Nucleation of superconductivity in a film in a stepped magnetic field

The linearized Ginzburg–Landau operator H = −∂²/∂x² + (−i∂/∂y − A(x))² acts in the continuum strip, with ∂ψ/∂x = 0 at x = 0 and ψ = 0 at x = 1.5. The field B = A′ is 0 for 0 < x < 1 and 0.5 for 1 < x < 1.5, and A(0) = 0. Enclose E, the bottom of the spectrum.

Bounds are rounded outwards (lower ones down, upper ones up), and the parabolas' minima are rounded down. Gaps come from the printed numbers.

Here A = 0 and ½x − 0.5 in turn. For ψ = e^(iky)f(x), the potential for f is (A − k)², with lowest level E(k).

From above, take f = 9 − 4x² on 0 < x < 1.5.
x | ∫f² | ∫f′² | ∫Af² | ∫A²f²
0 to 1 | 301/5 | 64/3 | 0 | 0
1 to 1.5 | 23/5 | 152/3 | 73/240 | 53/1680
The best k is ⟨A⟩ ≈ 0.0047, with energy 1.1111 + 0.0005 − 2e-5, so E ≤ 1.112.

A ranges from 0 to 0.25, and beyond those k the potential only rises. In between, E(k) − k² is a minimum of functions linear in k, so it's concave and lies above its chords. Fine step potentials bound E(k) at each node:
k | E(k) ≥ | parabola below E back to the last node (rounded) | its minimum
0 | 1.096 | – | –
0.25 | 1.157 | k² − 0.0060k + 1.0960 | 1.095 at 0.003
The weakest stretch, 0 to 0.25, gives E ≥ 1.095.

Finite elements at k = 0.004 give E ≤ 1.0969814. With each E(k) bounded to five places:
nodes | weakest k | lower | gap/max abs(B) | seconds
2 | 0.004 | 1.0969764 | 1.0e-5 | 0.05
With 2 nodes, the parabolas stay above the unrounded upper bound outside [0, 0.25], so any minimizing k lies there.

At k = 0.004, ⟨x⟩ ≈ 0.45, ⟨(A − k)²⟩ ≈ 3.57e-4 and E″ ≈ 2.0, and the regions hold 0.9424 and 0.0576 of the state (uncertified).